He⁺ in a harmonic well, m = 1, odd in z: a two-sided bound from Temple's inequality, and the terms that raise the lower bound

An electron moves at distance r from a charge 2 fixed at the origin, and at distance ρ from the z axis. A harmonic trap centred on the origin has frequency 4 along z and 0 across. E is the lowest level with angular momentum 1 about the z axis that is odd in z. In atomic units
  H = −∇²/2 + V, with V = 8z² − 2/r.
The task is to bound E from both sides, without a basis set. Proved bounds are rounded outwards at each step, starting from unrounded values. The window and the final percentages come from the printed energies, and a number after “at most” is rounded up.

The configurations are 0 ≤ ρ ≤ r, and V = −2/r + 8r² − 8ρ². The lowest state is unique and has no nodes beyond those that its symmetry forces, so it is χ times a function of r and ρ, where χ = (x + iy)z. As ∇²χ = 0, ∇²(χf) = χΔf, where Δf = ∇²f + 2∇χ·∇f/χ. Then
  |∇r|² = 1, |∇ρ|² = 1, ∇r·∇ρ = ρ/r, Δr = 6/r, Δρ = 3/ρ.

Let E₁ be the next level among states of this form, or the start of their continuum if there is none. On these states (H − E)(H − E₁) ≥ 0, as no level lies between. For a trial state with mean ⟨H⟩ < E₁ and variance σ² = ⟨H²⟩ − ⟨H⟩², that gives
  ⟨H⟩ − σ²/(E₁ − ⟨H⟩) ≤ E ≤ ⟨H⟩ (Temple's inequality).
E₁ may be replaced by a proved lower bound that is still above ⟨H⟩, but not by a variational estimate, which is too high. So first bound E₁ from below.

Share the kinetic energy between K = −κ∇²/2 − 2/r and L = −η²∇²/2 + 8z², with κ + η² = 1.
Take K first. This is hydrogen-like, with levels −2/(κn²), and among all states with this symmetry there is one with n = 3 below those with n = 4. So its two lowest levels are at least K₀ = −2/(9κ) and K₁ = −1/(8κ).
Now take L. This is an oscillator with frequencies 0 across the axis and 4η along it. Motion across the axis is free, so the spectrum is continuous from its lowest point. So its two lowest levels are at least L₀ = 6η and L₁ = 6η.
By Weyl's inequality, E₁ is at least K₁ + L₀ and at least K₀ + L₁. Scan η from 0 to 0.95 in steps of 0.05. Some of the results, including the best, are:
  η | K₁ + L₀ | K₀ + L₁
  0 | −0.125 | −0.223
  0.3 | 1.662 | 1.555
  0.6 | 3.404 | 3.252
  0.9 | 4.742 | 4.230
The best is η = 0.9, which proves E₁ ≥ 4.742.

Another way is to use 1/r ≤ 1/ρ, where ρ is the distance from the axis. The motions along and across the axis then separate. Across it, there is a two-dimensional hydrogen-like atom, with levels −2/n², and with this angular momentum the lowest two have n = 3/2 and 5/2, and are −8/9 and −8/25. Along it, there is an oscillator of frequency 4, whose two lowest levels of this symmetry are 6 and 14. Exciting one or the other gives at least 5.680 or 13.111, which proves E₁ ≥ 5.680.

The better of these is E₁ ≥ 5.68. Now take ψ = χP exp(−S). For any function g,
  H(χg exp(−S)) = χ(Wg + ∇S·∇g − Δg/2) exp(−S), with W = V + ΔS/2 − |∇S|²/2.
The variance is the mean square of Hψ/ψ − ⟨H⟩, the deviation of the local energy. Each round shows how much of it lies in a few regions, but chooses its term by scanning a fixed list of 20 terms for P and 3 for S, with S limited to three terms in all. A constant in a denominator is tried at two values, and the better is used. Terms are ranked by the lower bound that they give, or by ⟨H⟩ if they give none. The best term, one of the next four, the one with the lowest ⟨H⟩ and a few drawn at random are shortlisted and optimized more thoroughly, and the best of them is kept. A large variational calculation, which is no part of the proof, is done first to set the regions and the constants, to measure gains and to judge when to stop.
The tables below are only computed. Those of the shortlists use unrounded values, and leave out near-ties with the best. For each state that is kept, P is optimized again after S is rounded, and ⟨H⟩ and σ² are enclosed by quadrature with rigorous error bounds.

Start with S = 3.3r and P = 1. The local energy is
  W = 7.9/r − 5.445 + 8r² − 8ρ²,
so its mean and variance follow from those of its terms, which are shown rounded:
  term | mean | covariances with the terms so far
  1/r | 1.10000 | 0.2420
  r² | 1.2856 | −0.3535, 1.003
  ρ² | 0.73462 | −0.2020, 0.5734, 0.4722
Then ⟨H⟩ ≈ 7.653 and σ² ≤ 17.0. As ⟨H⟩ is above 5.68, this gives no lower bound yet.

Round 1. Of four regions, which may overlap, those with the most variance are:
  region | probability | share of σ² | mean deviation there
  r < 1 | 49% | 32% | 0.4
  r > 3 | under 0.5% | 2% | 25
  ρ < 0.8 | 58% | 44% | 1.1
With S = αr, some shortlisted terms for P have these values of ∇S·∇g − Δg/2:
  g = ρ²/(5 + r): −4/(5 + r) + 2αρ²/(r(5 + r)) + 5ρ²/(r(5 + r)²) − αρ²/(5 + r)² − ρ²/(5 + r)³
  g = 1/(3 + r²): 7/(3 + r²)² − 2αr/(3 + r²)² − 4r²/(3 + r²)³
  g = ρ²/(r(5 + r)): −4/(r(5 + r)) + 4ρ²/(r³(5 + r)) + αρ²/(r²(5 + r)) + 4ρ²/(r²(5 + r)²) − αρ²/(r(5 + r)²) − ρ²/(r(5 + r)³)
  g = ρ⁶/r⁴: −24ρ⁴/r⁴ + 26ρ⁶/r⁶ + 2αρ⁶/r⁵
With all the parameters optimized again for each shortlisted term:
  term | its coefficient | ⟨H⟩ | σ² | lower bound
  r² − ρ² in S | 1.9 | 5.4340 | 0.0441 | 5.255
  ρ²/(5 + r) in P | 52 | 6.3971 | 7.69 | none
  1/(3 + r²) in P | −3.0 | 7.1984 | 7.69 | none
  ρ²/(r(5 + r)) in P | 46 | 6.5797 | 12.1 | none
  ρ⁶/r⁴ in P | 3.9 | 6.0469 | 8.60 | none
Keep r² − ρ² in S. Rounded, S = 0.6r + 1.91(r² − ρ²) and P = 1.
Then ⟨H⟩ ≈ 5.4400 and σ² ≤ 0.0445. Temple's correction is at most 0.0445/0.240 ≤ 0.186, which proves 5.253 ≤ E ≤ 5.440.

Round 2. Of four regions, which may overlap, those with the most variance are:
  region | probability | share of σ² | mean deviation there
  r > 3 | 55% | 31% | 0.13
  ρ < 0.8 | 1% | 19% | −0.73
  ρ > 3 | 53% | 31% | 0.13
With S = αr + β(r² − ρ²), some shortlisted terms for P have these values of ∇S·∇g − Δg/2:
  g = r² − ρ²: −3 + 2αr − 2αρ²/r + 4βr² − 4βρ²
  g = r: −3/r + α + 2βr − 2βρ²/r
  g = 1/(3 + r²): 7/(3 + r²)² − 2αr/(3 + r²)² − 4βr²/(3 + r²)² + 4βρ²/(3 + r²)² − 4r²/(3 + r²)³
  g = ρ²: 2αρ²/r − 4
With all the parameters optimized again for each shortlisted term:
  term | its coefficient | ⟨H⟩ | σ² | lower bound
  r² − ρ² in P | 0.11 | 5.43046 | 0.0436 | 5.2557
  ρ²/(r(5 + r)) in P | −1.3 | 5.37521 | 0.0232 | 5.2990
  ρ² in S | 0.13 | 5.33845 | 0.0190 | 5.2828
  r in P | 1.0 | 5.33392 | 0.0229 | 5.2678
  1/(3 + r²) in P | −1.9 | 5.33216 | 0.0216 | 5.2701
  ρ² in P | −0.0085 | 5.42551 | 0.0419 | 5.2609
Keep ρ²/(r(5 + r)) in P, although 1/(3 + r²) in P gives a lower ⟨H⟩. Rounded, S = 0.54r + 1.97(r² − ρ²) and P = 1 − 1.3ρ²/(r(5 + r)).
Then ⟨H⟩ ≈ 5.37429 and σ² ≤ 0.0231. Temple's correction is at most 0.0231/0.305 ≤ 0.0758, which proves 5.2984 ≤ E ≤ 5.3743.

Round 3. Of four regions, which may overlap, those with the most variance are:
  region | probability | share of σ² | mean deviation there
  r > 3 | 38% | 40% | 0.14
  ρ < 0.8 | 3% | 16% | −0.27
  ρ > 3 | 36% | 39% | 0.14
With S = αr + β(r² − ρ²), some shortlisted terms for P have these values of ∇S·∇g − Δg/2:
  g = 1/(5 + r): 3/(r(5 + r)²) − α/(5 + r)² − 2βr/(5 + r)² + 2βρ²/(r(5 + r)²) − 1/(5 + r)³
  g = r³: −12r + 3αr² + 6βr³ − 6βrρ²
  g = rρ⁴: −12rρ² − 7ρ⁴/r + 5αρ⁴ + 2βrρ⁴ − 2βρ⁶/r
With all the parameters optimized again for each shortlisted term:
  term | its coefficient | ⟨H⟩ | σ² | lower bound
  1/(5 + r) in P | −3.9 | 5.33507 | 0.0103 | 5.3052
  r in P | 0.92 | 5.33131 | 0.00944 | 5.3042
  r³ in P | no gain (meaning under about 1% of what is left to gain)
  rρ⁴ in P | no gain
  ρ² in S | 0.10 | 5.33211 | 0.00642 | 5.3137
Keep ρ² in S, although r in P gives a lower ⟨H⟩. Rounded, S = 0.51r + 1.94(r² − ρ²) + 0.11ρ² and P = 1 − ρ²/(r(5 + r)).
Then ⟨H⟩ ≈ 5.33348 and σ² ≤ 0.00693. Temple's correction is at most 0.00693/0.346 ≤ 0.0201, which proves 5.3133 ≤ E ≤ 5.3335.

Round 4. Of four regions, which may overlap, those with the most variance are:
  region | probability | share of σ² | mean deviation there
  r > 3 | 9% | 48% | −0.15
  ρ < 0.8 | 7% | 21% | −0.06
  ρ > 3 | 8% | 47% | −0.16
With S = αr + β(r² − ρ²) + γρ², some shortlisted terms for P have these values of ∇S·∇g − Δg/2:
  g = ρ²: −4 + 2αρ²/r + 4γρ²
  g = ρ⁴/r²: −12ρ²/r² + 11ρ⁴/r⁴ + 2αρ⁴/r³ − 4βρ⁴/r² + 4βρ⁶/r⁴ + 8γρ⁴/r² − 4γρ⁶/r⁴
  g = rρ⁴: −12rρ² − 7ρ⁴/r + 5αρ⁴ + 2βrρ⁴ − 2βρ⁶/r + 8γrρ⁴ + 2γρ⁶/r
  g = ρ⁴: −12ρ² + 4αρ⁴/r + 8γρ⁴
With all the parameters optimized again for each shortlisted term:
  term | its coefficient | ⟨H⟩ | σ² | lower bound
  ρ⁴/(5 + r)² in P | 0.34 | 5.32994 | 0.00233 | 5.3233
  ρ² in P | 0.028 | 5.33117 | 0.00506 | 5.3167
  ρ⁴/r² in P | 0.030 | 5.33051 | 0.00351 | 5.3205
  rρ⁴ in P | 0.00035 | 5.32767 | 0.00395 | 5.3165
  ρ⁴ in P | 0.0042 | 5.32779 | 0.00228 | 5.3213
  ρ²/(5 + r) in P | 0.17 | 5.33163 | 0.00565 | 5.3154
Keep ρ⁴/(5 + r)² in P, although rρ⁴ in P gives a lower ⟨H⟩. Rounded, S = 0.49r + 1.923(r² − ρ²) + 0.17ρ² and P = 1 − 0.8ρ²/(r(5 + r)) + 0.33ρ⁴/(5 + r)².
Then ⟨H⟩ ≈ 5.329643 and σ² ≤ 0.00225. Temple's correction is at most 0.00225/0.350 ≤ 0.00643, which proves 5.32321 ≤ E ≤ 5.32965.

Round 5. Of four regions, which may overlap, those with the most variance are:
  region | probability | share of σ² | mean deviation there
  r > 3 | 11% | 63% | −0.05
  ρ < 0.8 | 7% | 25% | −0.016
  ρ > 3 | 10% | 63% | −0.05
With S = αr + β(r² − ρ²) + γρ², some shortlisted terms for P have these values of ∇S·∇g − Δg/2:
  g = ρ⁴/r³: −12ρ²/r³ + 15ρ⁴/r⁵ + αρ⁴/r⁴ − 6βρ⁴/r³ + 6βρ⁶/r⁵ + 8γρ⁴/r³ − 6γρ⁶/r⁵
  g = rρ²: −4r − 5ρ²/r + 3αρ² + 2βrρ² − 2βρ⁴/r + 4γrρ² + 2γρ⁴/r
  g = r² − ρ²: −3 + 2αr − 2αρ²/r + 4βr² − 4βρ²
  g = r³: −12r + 3αr² + 6βr³ − 6βrρ² + 6γrρ²
With all the parameters optimized again for each shortlisted term:
  term | its coefficient | ⟨H⟩ | σ² | lower bound
  ρ⁴/r³ in P | 0.025 | 5.329414 | 0.00197 | 5.32378
  rρ² in P | −0.019 | 5.328002 | 0.00104 | 5.32505
  r² − ρ² in P | 0.028 | 5.330416 | 0.00245 | 5.32341
  r³ in P | −0.014 | 5.328097 | 9.36×10⁻⁴ | 5.32544
Keep r³ in P, although rρ² in P gives a lower ⟨H⟩. Rounded, S = 0.59r + 1.83(r² − ρ²) + 0.13ρ² and P = 1 − 0.55ρ²/(r(5 + r)) + 0.53ρ⁴/(5 + r)² − 0.0154r³.
Then ⟨H⟩ ≈ 5.328047 and σ² ≤ 9.25×10⁻⁴. Temple's correction is at most 9.25×10⁻⁴/0.351 ≤ 0.00264, which proves 5.32540 ≤ E ≤ 5.32805.
In one more round, the best term closes less than a fifth of the gap from the last table's best bound to the large calculation's E, so stop here.

The window is 0.0027 wide, at most 0.40% of the binding energy below the continuum for this symmetry at 6. The large variational calculation gives E ≈ 5.32681 and E₁ ≤ 5.732 (computed). So 53% of the window lies below E, and a better bound on E₁ could cut Temple's correction by at most 13%.